Cutting a C₁₃H₁₁ radical with two hexagons into fragments: lower bounds in the extended Hubbard model

The molecule is C₁₃H₁₁, with the SMILES [CH2]c1cccc(-c2ccccc2)c1. Its 13 carbons, numbered in that order, have one π orbital each, and the 14 bonds are 1–2–…–12, 2–13, 6–13 and 7–12. The Hamiltonian is H = −t Σ hᵢⱼ + U Σ nᵢ↑nᵢ↓ + V Σ (nᵢ − 1)(nⱼ − 1), where hᵢⱼ = Σσ (c†ᵢσ cⱼσ + h.c.) hops along a bond. Here t = 1, U = 12 and V = 1 on the bonds, so energies are in units of t.

We bound E₀, the lowest energy of this finite lattice model with 13 π electrons, using interacting pieces of at most six atoms.

Bounds are rounded outwards (lower ones down, upper ones up, after a tiny safety margin that can shift even round values). Gaps and percentages come from the printed numbers.

From above, the best determinant found gives −2.516 and a matrix-product state of bond dimension 200 gives E₀ ≤ −3.329, with a hopping energy of −6.47. For a lower bound, put xᵢ = nᵢ − 1 and qᵢ = xᵢ²/2. Since Σxᵢ = 0, the on-site terms equal 12Σqᵢ. If H is cut into pieces, E₀ is at least the sum of their lowest eigenvalues, each taken over all electron numbers N and spins S (Anderson's bound).

Start with the bonds. Each term is shared equally among those of the 14 pieces that contain it. Like pieces share a row.

piece | how many | N, S | energy ≥
−h₁₂ + 12q₁ + 4q₂ + x₁x₂ | 1 | 2, 0 | −0.5312
−h₂₃ + 4q₂ + 6q₃ + x₂x₃ | 6 | 2, 0 | −0.8285
−h₃₄ + 6(q₃ + q₄) + x₃x₄ | 6 | 2, 0 | −0.7016
−h₆₇ + 4(q₆ + q₇) + x₆x₇ | 1 | 2, 0 | −1.0001

So E₀ ≥ −0.5312 − 6×0.8285 − 6×0.7016 − 1.0001 = −10.7119. The pieces' ground states disagree: ⟨q₂⟩ is 0.033 in {1, 2} but 0.073 in {2, 13} (the symmetry-averaged trial state has 0.028). Moving a little of a term to the piece where it contributes the higher energy raises the sum.

The next table tunes the shares, then adds a free-electron piece that spans the whole graph (its minimum is −Σ|one-electron levels|), and then lets overlapping pieces trade terms Sᵢ·Sⱼ, xᵢxⱼ and longer hops that cancel in the sum. A piece that lies inside a larger one is dropped. A linking piece is a bond that those rings miss, with its neighbours if that makes at most six.

pieces | how many | atoms in each | equal | tuned | free piece | trades | gap/hopping energy | seconds
bonds | 14 | 2 | −10.712 | −10.521 | −10.240 | −10.240 | 107% | 2.1
stars (an atom and its neighbours) | 12 | 3–4 | −5.660 | −4.064 | −4.064 | −4.012 | 11% | 6.0
connected triples | 18 | 3 | −6.167 | −4.731 | −4.731 | −4.717 | 21% | 9.1
hexagons with linking pieces | 4 | 4–6 | −4.306 | −3.600 | −3.600 | −3.518 | 2.9% | 25
connected sets of four | 25 | 4 | −5.813 | −3.846 | −3.846 | −3.719 | 6.0% | 35
bonds with all their neighbours | 13 | 4–6 | −5.210 | −3.675 | −3.675 | −3.599 | 4.2% | 28

For the hexagons with linking pieces, the three steps remove 72%, 0% and 8% of the equal shares' gap.

Here is a whole certificate on the hexagons with linking pieces, with the shares from the column “trades” rounded. One piece is left with no terms. A piece's slack is its mean in the trial state less its bound.

piece | copies | N, S | energy ≥ | slack
−h₁₂ − 0.2h₂₃ − 0.69h₂,₁₃ + 12q₁ + 11.69q₂ + 0.16q₃ + 0.27q₁₃ + x₁x₂ + 3.56x₂x₃ − 1.1x₂x₁₃ − 0.37x₃x₁₃ + 0.28S₂·S₃ + 0.14S₂·S₁₃ + 0.19S₃·S₁₃ | 1 | 2, 0 or 6, 0 | −0.591 | 0.039
−0.8h₂₃ − 0.31h₂,₁₃ − (h₃₄ + h₄₅) − 0.71h₅₆ − 0.32h₆,₁₃ + 0.31q₂ + 11.84q₃ + 12q₄ + 11.58q₅ + 1.12q₆ + 11.03q₁₃ − 2.56x₂x₃ + 2.1x₂x₁₃ + x₃x₄ + x₄x₅ + 0.37x₃x₁₃ − 1.31x₅x₆ + 0.63x₅x₁₃ + 2.42x₆x₁₃ − 0.28S₂·S₃ − 0.14(S₂·S₁₃ + S₅·S₁₃) − 0.19S₃·S₁₃ − 0.21S₅·S₆ − 0.11S₆·S₁₃ | 1 | 6, 0 | −0.820 | 0.045
−0.29h₅₆ − h₆₇ − 0.68h₆,₁₃ − 0.35(h₇₈ + h₇,₁₂) + 0.42q₅ + 10.88q₆ + 12.09q₇ + 0.34(q₈ + q₁₂) + 0.7q₁₃ + 2.31x₅x₆ − 0.63x₅x₁₃ + x₆x₇ − 1.42x₆x₁₃ + 2.16(x₇x₈ + x₇x₁₂) − 0.33x₈x₁₂ + 0.21S₅·S₆ + 0.14S₅·S₁₃ + 0.11S₆·S₁₃ + 0.17(S₇·S₈ + S₇·S₁₂) + 0.26S₈·S₁₂ | 1 | 6, 0 | −0.841 | 0.091
−0.65(h₇₈ + h₇,₁₂) − (h₈₉ + h₉,₁₀ + h₁₀,₁₁ + h₁₁,₁₂) − 0.09q₇ + 11.66(q₈ + q₁₂) + 12(q₉ + q₁₀ + q₁₁) − 1.16(x₇x₈ + x₇x₁₂) + x₈x₉ + x₉x₁₀ + x₁₀x₁₁ + x₁₁x₁₂ + 0.33x₈x₁₂ − 0.17(S₇·S₈ + S₇·S₁₂) − 0.26S₈·S₁₂ | 1 | 5, 1/2 or 7, 1/2 | −1.274 | 0.021

So E₀ ≥ −0.591 − 0.820 − 0.841 − 1.274 = −3.526. The slacks add up to 0.196, which is this certificate's gap up to rounding, and 46% of that lies in the piece on {5, 6, 7, 8, 12, 13}. The best entry in the table of all the cuts gives −3.518 ≤ E₀ ≤ −3.329.